Local-energy lower bounds in the Pᵉ sector of charges −1, −1, +3 with masses 4, 1, 6

Particles 1, 2 and 3 have charges −1, −1, +3 and masses 4, 1, 6, and move in continuous space. With ħ = 1,
H = p₁²/8 + p₂²/2 + p₃²/12 − 3/r₁ − 3/r₂ + 1/r₁₂,
where r₁ and r₂ are measured from particle 3 and p₃ = −p₁ − p₂.
The Pᵉ sector has L = 1 and even parity. It has no s orbitals, so its continuum starts at E∞ = −2.7, the 2p energy of the pair (1, 3), whose reduced mass is 2.4. Bound the bottom E₁ of its spectrum from below without knowing any higher level, with gaps relative to the binding energy B = E∞ − E₁.

Bounds and the final range are rounded outwards (lower ends down, upper ends up). Gaps come from the printed numbers.

Barta's inequality. Every function of the sector with L_z = 1 is A times a function of r₁, r₂, r₁₂, with wⱼ = xⱼ + iyⱼ and A = w₁z₂ − z₁w₂. Take φ = N exp(−S) with N = A, which needn't be normalizable. Writing ψ = φf gives ⟨H⟩ = ∫ |φ|² Σᵢ|∇ᵢf|²/(2mᵢ) + ⟨Hφ/φ⟩, so E₁ is at least the infimum of the local energy Hφ/φ = V + Σᵢ(ΔᵢS − |∇ᵢS|² + 2∇ᵢS·∇ᵢN/N)/(2mᵢ), as the kinetic energy annihilates N. The poles of the potential V cancel if S's slope in each distance is exactly that pair's reduced mass times its attraction, divided by 1 plus the order of N's zero where that pair meets, here 2.4 × 3/2, (6/7) × 3/2 and −0.8 × 1/2. That gives S₀ = 3.6r₁ + (9/7)r₂ − 0.4r₁₂ and, with θᵢ the angle at particle i,
Hφ/φ = −527/140 + 0.36 cos θ₁ + (18/35) cos θ₂ − (27/35) cos θ₃.
This is least on a straight line, since a stationary triangle would need all three cosines' coefficients to share a strict sign. With particle 1, 2 or 3 in the middle it is −3067/700, −4.69 or −1483/700, so E₁ ≥ −4.69. Dropping the repulsion and p₃² gives −5.625, which is worse. From above, 140 Hylleraas terms give E₁ ≤ −3.16503, which sets the scale B ≈ 0.4650.

Cubic corrections. Take S = S₀ + P/(ℓ² + r₁² + r₂²) with ℓ = 2, where the cubic P leaves those slopes unchanged wherever two particles meet. Hφ/φ is concave in P, so the best P solves a convex problem. Its terms were dropped one at a time, always the one least missed on a sample of triangles. The table admits them in the reverse order, and gives the best bound so far:
term added | E₁ ≥ | gap/B
r₁₂² | −4.69 | 3.3
r₁³ | −4.68 | 3.3
r₂³ | −4.036 | 1.9
r₂(r₁² − r₁₂²) | −3.696 | 1.1
r₁(r₂² − r₁₂²) | −3.634 | 1.0
r₁₂³ | −3.617 | 0.97
[r₁r₂(r₁ + r₂ − r₁₂) + r₁₂(r₁² + r₂²)/2] | −3.41 | 0.53
r₁² | −3.399 | 0.50
r₂² | −3.366 | 0.43
r₁₂(r₁² − r₂²) | −3.366 | 0.43
With all the terms, ℓ = 0.4 gives −3.428, ℓ = 0.9 gives −3.386, ℓ = 5 gives −3.472 and ℓ = 10 gives −3.732.

Certificates. Clearing denominators turns Hφ/φ − E into a polynomial of degree 11, and its Bernstein coefficients are checked to be nonnegative on boxes of size and shape that cover all triangles, however large. With P's coefficients rounded, which can cost a little,
P = 0.96r₁₂² − 0.93r₁³ − 0.82r₂³ proves E₁ ≥ −4.043;
P = 0.87r₁₂² − 0.78r₁³ − 0.41r₂³ − 0.31r₂(r₁² − r₁₂²) proves E₁ ≥ −3.7;
P = 0.263r₁² + 0.883r₁₂² − 1.22r₁³ − 0.742r₂³ − 0.407r₁₂³ − 0.466r₁(r₂² − r₁₂²) − 0.66r₂(r₁² − r₁₂²) + 0.666[r₁r₂(r₁ + r₂ − r₁₂) + r₁₂(r₁² + r₂²)/2] proves E₁ ≥ −3.399. On a few triangles, the local energy of S₀ compares as follows with that for the last P, whose three parts use the unrounded slopes:
r₁, r₂, r₁₂ | Hφ/φ for S₀ | S's three slopes | V | terms linear in S | quadratic term | Hφ/φ
0.7, 3.5, 2.8 | −4.38 | 3.59, 0.447, 0.361 | −4.7857 | 4.8625 | −2.9894 | −2.9126
0.7, 3.5, 4.2 | −2.12 | 3.62, 0.566, 0.235 | −4.90 | 4.73 | −2.96 | −3.13
1.4, 0.7, 0.7 | −4.69 | 2.84, 1.25, −0.0339 | −5.000 | 5.716 | −3.192 | −2.476
1.4, 2.1, 2.8 | −2.87 | 3.14, 0.845, 0.270 | −3.21 | 2.72 | −2.75 | −3.24
2.1, 2.8, 3.5 | −3.14 | 2.94, 0.839, 0.288 | −2.21 | 1.81 | −2.58 | −2.98
2.8, 3.5, 0.7 | −4.38 | 3.03, 0.916, −0.157 | −0.50 | 0.99 | −2.85 | −2.36
3.5, 1.4, 2.8 | −4.09 | 2.26, 1.46, 0.212 | −2.64 | 3.11 | −2.71 | −2.24
4.2, 5.6, 7 | −3.14 | 2.87, 0.897, 0.210 | −1.10714 | 0.86347 | −2.44960 | −2.69327

What holds the cubic bound down at ℓ = 2. The dual optimum (uncertified) is a distribution over the triangles where Hφ/φ is least. Each row merges nearby triangles and shows the heaviest:
weight | r₁, r₂, r₁₂
67% | 0.82, 2.11, 2.41
16% | 0.11, 1.52, 1.41 (flat)
10% | infinitely large, as 1.00 : 0.74 : 0.26 (flat)
5% | 0.986, ≈ 0, 0.986 (flat)
2% | 0.632, 0.632, ≈ 0 (flat)
< 1% | all others

Higher degrees. Take S = S₀ + P/(ℓ² + r₁² + r₂²)ⁿ, with P of degree 2n + 1 and ℓ from a coarse scan:
n | coefficients | ℓ | E₁ ≥ | gap/B | seconds
1 | 10 | 2 | −3.366 | 0.43 | 1
2 | 40 | 1 | −3.1782 | 0.028 | 7
3 | 98 | 1 | −3.16644 | 0.0030 | 50
So −3.16644 ≤ E₁ ≤ −3.16503. The binding energy lies between 0.46503 and 0.46644.